Pairing of 4 active neutrons in orbits of a spherical Nilsson potential: quasi-spin bounds

Above a frozen core, the model keeps six levels (1p1/2, 0g9/2, 1d5/2, 0g7/2, 2s1/2, 1d3/2) at ε = 0, 3, 6.3, 7.3, 8.3, 8.7 MeV, with room for Ω = 1, 5, 3, 4, 1, 2 time-reversed pairs. All 4 neutrons are paired (seniority 0). With p_j pairs in level j, and S₊ = Σ S_j₊ creating a pair in any state,
H = 6 p₂ + 12.6 p₃ + 14.6 p₄ + 16.6 p₅ + 17.4 p₆ − G S₊S₋, G = 0.5 MeV.
Bound the lowest energy E in this sector.

Bounds are rounded outwards (lower ones down, upper ones up), and the terms that go into them to the safe side. Gaps come from the printed numbers, unless stated otherwise.

The levels are quasi-spins 1/2, 5/2, 3/2, 2, 1/2, 1, with S_j₊S_j₋ = p_j(Ω_j − p_j + 1). The Fermi sea p = (1, 1, 0, 0, 0, 0) gives E ≤ 6 − 0.5·(1·1 + 1·5) = 3. The total quasi-spin is ≤ 8, so its Casimir gives S₊S₋ ≤ 2·15 = 30 and E ≥ 6 − 0.5·30 = −9. The state φ that attains 30 fills each level to 1/8, and has energy (1/8)·177.6 − 15 ≤ 7.200.

Schur complement. The state φ draws 2 of 16 places without replacement, so its energy variance is (2·14/15)·[2390/16 − (177.6/16)²] ≤ 48.8414. Orthogonal to φ the quasi-spin is ≤ 7, so S₊S₋ ≤ 1·14 and H ≥ 6 − 0.5·14 = −1. The lower root of (7.2 − E)(−1 − E) = 48.8414 gives E ≥ −5.003.

Cauchy–Schwarz. With weights w = 0.222, 0.4299, 0.1208, 0.1387, 0.0305, 0.0581 of sum 1, S₊S₋ ≤ Σ S_j₊S_j₋/w_j, so H ≥ Σ f_j(p_j) with convex f_j:
f₁ = −(0.5/0.222) p(2 − p), increments −2.252
f₂ = 6 p − (0.5/0.4299) p(6 − p), increments 0.185, 2.511, 4.837, 7.163, 9.489
f₃ = 12.6 p − (0.5/0.1208) p(4 − p), increments 0.183, 8.461, 16.739
f₄ = 14.6 p − (0.5/0.1387) p(5 − p), increments 0.180, 7.390, 14.600, 21.810
f₅ = 16.6 p − (0.5/0.0305) p(2 − p), increments 0.207
f₆ = 17.4 p − (0.5/0.0581) p(3 − p), increments 0.188, 17.400
The 2 smallest increments end at 0.180 (next: 0.183) and give p = (1, 0, 0, 1, 0, 0), so E ≥ −2.2523 + 0 + 0 + 0.1803 + 0 + 0 ≥ −2.072.

Two-level pieces. Write H as a sum of five pieces, each with one step of the spectrum and a share of G, so that E is at least the sum of their minima. With q pairs above level k, a piece is tridiagonal in q, for two quasi-spins that Perron–Frobenius makes maximal.
k | piece | quasi-spins | q | lowest ≥
1 | 6 q − 0.205 S₊S₋ | 1/2, 15/2 | 1 to 2 | 2.4140
2 | 6.6 q − 0.25 S₊S₋ | 3, 5 | 0 to 2 | −3.6050
3 | 2 q − 0.035 S₊S₋ | 9/2, 7/2 | 0 to 2 | −0.6274
4 | 2 q − 0.005 S₊S₋ | 13/2, 3/2 | 0 to 2 | −0.1209
5 | 0.8 q − 0.005 S₊S₋ | 7, 1 | 0 to 2 | −0.1316
Piece 1 has diagonal (2.72, 6.26) and off-diagonal −0.205·(√28). Shifted by −2.4140, its pivots are 0.306, 0.00058 > 0.
Piece 2 has diagonal (−2.5, 2.6, 8.7) and off-diagonal −0.25·(10, √108). Shifted by 3.6050, its pivots are 1.11, 0.549, 0.0075 > 0.
Piece 3 has diagonal (−0.56, 1.44, 3.58) and off-diagonal −0.035·(√112, √108). Shifted by 0.6274, its pivots are 0.0674, 0.0318, 0.046 > 0.
Summing all five, E ≥ −2.071.

Barta. No off-diagonal element of H is positive, so E is at least the least local energy Hψ/ψ of any ψ > 0. With the amplitude Π x_j^p_j on each placement of the 2 pairs, Hψ/ψ = Σ 2ε_j p_j − G[2 + (Σ p_j/x_j)(Σ (Ω_j − p_j) x_j)]. For x = 1, 0.2758, 0.1341, 0.1165, 0.1029, 0.09837, the five lowest of the 19 fillings p and the highest are
(0, 0, 0, 0, 1, 1): 34 − 0.5·(2 + 19.8839·3.34567) ≥ −0.263
(0, 0, 0, 0, 0, 2): 34.8 − 0.5·(2 + 20.3315·3.3502) ≥ −0.258
(1, 1, 0, 0, 0, 0): 6 − 0.5·(2 + 4.62582·2.27114) ≥ −0.253
(0, 0, 0, 1, 1, 0): 31.2 − 0.5·(2 + 18.3019·3.32754) ≥ −0.251
(0, 0, 2, 0, 0, 0): 25.2 − 0.5·(2 + 14.91425·3.27874) ≥ −0.250
(1, 0, 0, 0, 0, 1): 17.4 − 0.5·(2 + 11.1658·2.44857) ≥ 2.729
So E ≥ −0.263.

The projected BCS state (S₁₊ + 0.29 S₂₊ + 0.12 S₃₊ + 0.11 S₄₊ + 0.092 S₅₊ + 0.088 S₆₊)²|0⟩/2! has a squared norm of about 0.661, the t² coefficient of (1 + t) (1 + 0.0841 t)⁵ (1 + 0.0144 t)³ (1 + 0.0121 t)⁴ (1 + 0.008464 t) (1 + 0.007744 t)². It has ⟨p⟩ ≈ 0.811, 0.923, 0.0994, 0.112, 0.0196, 0.0358 and, from unrounded values, Σ 2ε_j⟨p_j⟩ ≤ 9.36714 and ⟨S₊S₋⟩ ≥ 18.24223, so E ≤ 9.36714 − 0.5·18.24223 ≤ 0.2461. Barta's least and greatest local energies Hψ/ψ for a converged ψ > 0 (19 components, 10 ms) give 0.2209 ≤ E ≤ 0.2210, with ⟨p⟩ ≈ 0.812, 0.930, 0.104, 0.101, 0.0191, 0.0345. That upper bound is a gain of 2.779 MeV on the sea, of which this projected state misses 0.90%.

The column G = 0.5 gives the gap from each lower bound above to 0.2210, as a share of that gain. The other two use their own gains, and retuned, unrounded bounds.
method | G = 0.125 | G = 0.5 | G = 2 | time
Casimir | 2069% | 332% | 44% | <1 ms
Schur | 2692% | 188% | 3.0% | <1 ms
Cauchy–Schwarz | 448% | 83% | 12% | 70 ms
two-level pieces | 451% | 82% | 3.6% | 0.1 s
Barta | 93% | 17% | 0.35% | 50 ms